A nuclear rotor with two frozen quasiparticles at spin 9: bounds from sums of squares

A rigid core with rotational constants a_k = 3, 2, 5 carries a fixed angular momentum j = (9/2, 0, 11/2). Its energy is Σ a_k (S_k − j_k)², less the constant 212. On the 19 states of S = 9, with [S_x, S_y] = iS_z,
H = 3 S_x² + 2 S_y² + 5 S_z² − 27 S_x − 55 S_z.
Bound the lowest eigenvalue E.

Bounds are rounded outwards (lower ones down, upper ones up). Gaps and percentages come from the printed numbers, unless stated otherwise.

A coherent state along the unit vector n has ⟨S_x²⟩ = 76.5 n_x² + 4.5, so ⟨H⟩ = 229.5 n_x² + 153 n_y² + 382.5 n_z² − 243 n_x − 495 n_z + 45. At n = (0.67, 0, √0.5511), E ≤ −171.46. At the unrounded minimum the curvatures of ⟨H⟩/S are 23.21 and 55.54, so harmonic fluctuations would lower its −171.461 by (√55.54 − √23.21)²/4, to −173.197 (uncertified). With m the projection on the unrounded best n, the states m = 8 and 7 lie 39.4 and 81.1 above m = 9, and |⟨9|H|7⟩| ≈ 11.8. Mixing m ≥ 7 gives E ≤ −173.149, m ≥ 5 gives E ≤ −173.240 and m ≥ 1 gives E ≤ −173.246.

Berezin–Lieb. H is an integral over coherent-state projectors, which resolve the identity, of a function found by S_x → 10 n_x and S_x² → 10·10.5 n_x² − 5. So E is at least that function's minimum on the sphere. The function is 315 n_x² + 210 n_y² + 525 n_z² − 270 n_x − 550 n_z − 50. Adding −126 (n² − 1) and completing squares, E ≥ −50 + 126 − 135²/189 − 275²/399 ≥ −209.97.

Real squares. Adding −0.96 times the Casimir S_x² + S_y² + S_z² = 90 gives H − 86.4 = 2.04 S_x² + 1.04 S_y² + 4.04 S_z² − 27 S_x − 55 S_z. Completing each square, E ≥ 86.4 − 13.5²/2.04 − 27.5²/4.04 ≥ −190.13. Equality would need the sharp values S_x ≈ 6.62, S_y = 0 and S_z ≈ 6.81, against ΔS_x ΔS_y ≥ |⟨S_z⟩|/2 ≈ 3.405.

Complex squares are positive too, and bring in the commutators:
A = 2.09 S_x + 0.93 iS_y − 12.67, A†A = 4.3681 S_x² + 0.8649 S_y² − 52.9606 S_x − 1.9437 S_z + 160.5289,
B = 4.09 S_z − 1.66 iS_y − 27.035, B†B = 2.7556 S_y² + 16.7281 S_z² − 6.7894 S_x − 221.1463 S_z + 730.891225.
With −0.91 times the Casimir,
H − 81.9 = 2.09 S_x² + 1.09 S_y² + 4.09 S_z² − 27 S_x − 55 S_z = A†A/2.09 + B†B/4.09 + r S_y² − 12.67²/2.09 − 27.035²/4.09,
where r = 1.09 − 0.93²/2.09 − 1.66²/4.09 ≈ 0.0024 > 0. So E ≥ 81.9 − 12.67²/2.09 − 27.035²/4.09 ≥ −173.62.

Diagonalization gives E ≤ −173.24669, which is about 1.79 below the best coherent state's −171.461. Gaps are shares of that 1.79. The ground state's unrounded moments give ⟨A†A/2.09⟩ ≈ 0.19, ⟨B†B/4.09⟩ ≈ 0.16 and ⟨r S_y²⟩ ≈ 0.017. The harmonic estimate is too high by 2.8%. The best sums of squares of polynomials of degree d in the spin give these bounds, beside the (uncertified) moments of their dual solutions. Each row has its own certificate, which isn't printed, so d = 1 can beat the rounded squares above.
d | operators | E ≥ | gap | ⟨S_x²⟩ | ⟨S_y²⟩ | ⟨S_z²⟩ | ⟨S_x⟩ | ⟨S_z⟩ | time
1 | 4 | −173.58939 | 19% | 37.88 | 7.40 | 44.73 | 6.03 | 6.60 | 20 ms
2 | 9 | −173.24670 | 0.00056% | 38.19 | 6.80 | 45.01 | 6.04 | 6.61 | 50 ms
exact | – | −173.24670 | – | 38.19 | 6.80 | 45.01 | 6.04 | 6.61 | –

For other spins, with the linear terms multiplied by S/9, the energy, that scale and each method's gap are below. The row S = 9 uses the figures above, and the others unrounded ones.
S | E ≤ | scale | Berezin–Lieb | real squares | d = 1 | d = 2
2 | −4.15 | 0.232 | 3531% | 1474% | 121% | ≤0.01%
9/2 | −37.01 | 0.772 | 2377% | 1065% | 42% | ≤0.01%
9 | −173.24 | 1.79 | 2052% | 943% | 19% | 0.00056%
18 | −742.87 | 3.84 | 1915% | 893% | 9.3% | ≤0.01%
36 | −3070.74 | 7.96 | 1848% | 867% | 4.5% | ≤0.01%